Temple and Schur bounds for Fe₄ as a sulfide-bridged cubane

All 4 sites are Fe³⁺ (s = 5/2). H = Σ J Sᵢ·Sⱼ over 6 bonds (model values, cm⁻¹):
J = 300 on 2–3
J = 280 on 1–2
J = 250 on 1–3, 1–4, 3–4
J = 200 on 2–4
Bound E(S), the lowest energy of total spin S, and find the ground state's spin.

Bounds are rounded outwards (lower ones down, upper ones up), and the squared elements w and the terms of Schur's sum are rounded up. Errors and differences come from the printed numbers.

With S(…) summing spins, H is H₀ = 250 S₁·S₃ + 280 S(1,3)·S₂ + 250 S(1,2,3)·S₄ plus V = 20 S₂·S₃ − 50 S₂·S₄. If S(1,3) and S(1,2,3) have spins a and b, H₀ has Kambe's levels ε = −15 a(a+1) + 15 b(b+1) + 125 S(S+1) − 4506.25. Piece by piece,
  20 S₂·S₃ ≥ −20×(5/2)×(5/2 + 1) = −175
  −50 S₂·S₄ ≥ −50×(5/2)×(5/2) = −312.5
So V ≥ −175 − 312.5 = −487.5.

By Weyl, a sector's nth level is at least its nth ε − 487.5; ρ is this bound for n = 2. Its first Kambe state has ⟨H⟩ = η ≥ E, where each bond of V adds J × projection factors × the dot product of the groups it joins. V's squared elements w to other states follow from 6j symbols, and only nonzero ones are listed. Temple gives E ≥ η − Σw/(ρ − η) if η < ρ. The Schur complement gives E ≥ L if L < ρ and Σ w/(ε − 487.5 − L) ≤ η − L.

S = 0, 6 multiplets: (a, b) = (5, 5/2) at ε = −4825, (4, 5/2) at −4675, (3, 5/2) at −4555, (2, 5/2) at −4465, …
  η = −4825 + 20×(1/2)×(−15) − 50×(−5/7)×(−35/4) = −5287.5, and ρ = −5162.5.
  To (4, 5/2) at −4675: w = 20²×275/144 < 763.9
  Temple: E ≥ −5287.5 − 763.9/125 ≥ −5293.62.
  Schur: L = −5293.34 works, as 763.9/130.84 ≤ 5.839 ≤ 5.84.

S = 1, 15 multiplets: (a, b) = (5, 5/2) at ε = −4575, (4, 3/2) at −4500, (5, 7/2) at −4470, (4, 5/2) at −4425, …
  η = −4575 + 20×(1/2)×(−15) − 50×(−5/7)×(−31/4) = −70025/14, between −5001.7858 and −5001.7857, and ρ = −4987.5.
  To (5, 7/2) at −4470: w = 50²×150/49 < 7653.1
  To (4, 5/2) at −4425: w = 20²×275/144 < 763.89
  Temple: E ≥ −5001.7858 − 8416.99/14.2857 ≥ −5590.98, worse than Weyl's −5062.5.
  Schur: L = −5072.88 works, as 7653.1/115.38 + 763.89/160.38 ≤ 66.3296 + 4.7631 = 71.0927 ≤ 71.0942. Weyl's −5062.5 is better.

Diagonalization certifies −5289.20300 ≤ E(0) ≤ −5289.20299. Errors from that upper end, relative to η − E ≈ −5287.5 + 5289.20299 = 1.70299, with Schur and Ritz keeping the lowest Kambe states exactly:
  Weyl: ≥ −5312.5 (1368%)
  Temple: ≥ −5293.62 (259%)
  1 state: ≥ −5293.34 (243%), ≤ −5287.5 (100%)
  2 states: ≥ −5289.231 (1.6%), ≤ −5289.191 (0.70%)
  3 states: ≥ −5289.20314 (<0.01%), ≤ −5289.20292 (<0.01%)
Second-order perturbation theory, −5287.5 − 763.9/150 ≈ −5292.59, is too low by 199% of η − E.

For other spins Weyl gives E(2) ≥ −4562.5 from (5, 5/2), E(3) ≥ −3812.5 from (5, 5/2), E(4) ≥ −2812.5 from (5, 5/2), and no less for the rest. So S = 0 is lowest, by between −5062.5 + 5289.20299 = 226.70299 and −5001.7857 + 5289.203 = 287.4173 cm⁻¹.